An electron in a layer with image forces, a magnetic field and a Robin wall: Temple and Lehmann bounds

In effective atomic units, H = −½ d²/dz² − 0.25/z + 2z² acts in the 1D continuum region 0 < z < 1, with ψ = 0 at z = 0 and ∂ψ/∂z = −2ψ at z = 1. The 1/z term is the attraction to an image charge. A magnetic field B = 2 lies in the plane of the walls, and the momentum along them centres its parabola at z = 0. Enclose E, the second level.

Bounds, including intermediate ones, are rounded outwards (lower ones down, upper ones up). Gaps and percentages come from the printed numbers.

If E < ρ ≤ E₃, the third level, then (H − E)(H − ρ) ≥ 0. That gives Temple's E ≥ ⟨H⟩ − variance/(ρ − ⟨H⟩) whenever ⟨H⟩ < ρ. A polynomial with two nodes whose local energy Hψ/ψ is proved to exceed 32.6 shows that E₃ does too. Rounding down, take ρ = 32.

Put z = x and write ψ = f(x). On 0 < x < 1,
  Hf = [−2x f″ − (1 − 8x³)f]/(4x).
The measure is dx, and f needs f(0) = 0 and f′(1) = −2f(1). The first three basis functions are
  f₁ = 4x − 3x²,  Hf₁ = 2 + (3/4)x + 8x³ − 6x⁴
  f₂ = 5x² − 4x³,  Hf₂ = −5 + (43/4)x + x² + 10x⁴ − 8x⁵
  f₃ = 6x³ − 5x⁴,  Hf₃ = −18x + (57/2)x² + (5/4)x³ + 12x⁵ − 10x⁶
i, j | ⟨fᵢ, fⱼ⟩ | ⟨fᵢ, Hfⱼ⟩ | ⟨Hfᵢ, Hfⱼ⟩
1, 1 | 17/15 | 1909/560 | 6121/560
1, 2 | 4/5 | 1389/560 | 2039/252
2, 2 | 13/21 | 12781/5040 | 1019773/55440
1, 3 | 64/105 | 1651/840 | 61583/7392
2, 3 | 1/2 | 5893/2520 | 2077391/110880
3, 3 | 53/126 | 29303/12320 | 1931301/80080

The 2×2 secular equation 16296ε² − 268768ε + 659535 = 0 has roots 2.9994 and 13.494 (rounded up), so E ≤ 13.494. Lehmann's vector, which maximizes the Temple bound, is near
  f = 7f₁ − 10f₂ = 28x − 71x² + 40x³,
  Hf = 64 − (409/4)x − 10x² + 56x³ − 142x⁴ + 80x⁵,
with ⟨H⟩ = 369829/27408 ≈ 13.493 and variance 46.36. Subtracting 46.36/18.51 ≈ 2.505 gives E ≥ 10.98.
The 3×3 secular equation ε³ − 52.3329ε² + 626.433ε − 1430.42 ≈ 0 has roots 2.9857, 13.286 and 36.062 (rounded up), so E ≤ 13.286. Lehmann's vector is near
  f = 3f₁ + f₂ − 7f₃ = 12x − 4x² − 46x³ + 35x⁴,
  Hf = 1 + 139x − (397/2)x² + (61/4)x³ − 8x⁴ − 92x⁵ + 70x⁶,
with ⟨H⟩ ≈ 13.5960 and variance 17.580. Subtracting 17.580/18.404 ≈ 0.9552 gives E ≥ 12.640.

More polynomials close the gap, which is given relative to Δ = E₃ − E ≈ 19.6:
functions | Ritz upper | Temple with Ritz's vector | Lehmann lower | gap/Δ | seconds
2 | 13.5 | 10.9 | 10.9 | 0.13 | 0.003
3 | 13.29 | 12.17 | 12.64 | 0.033 | 0.003
4 | 13.040 | 12.993 | 13.025 | 7.7e-4 | 0.004
5 | 13.0386 | 13.0206 | 13.0325 | 3.1e-4 | 0.006
7 | 13.037451 | 13.037389 | 13.037423 | 1.4e-6 | 0.009
9 | 13.037449287 | 13.037449213 | 13.037449257 | 1.5e-9 | 0.02

At ρ = 32, raising the lower bound from 12.64 to 13.037449257 closes 61% of the 3-function gap.

Local-energy bounds on the same level with ∂ψ/∂z = −σψ at z = 1:
σ | lower | upper
0 | 11.131 | 11.132
1 | 12.146 | 12.147
10 | 16.619 | 16.620
∞ (ψ = 0) | 19.602 | 19.603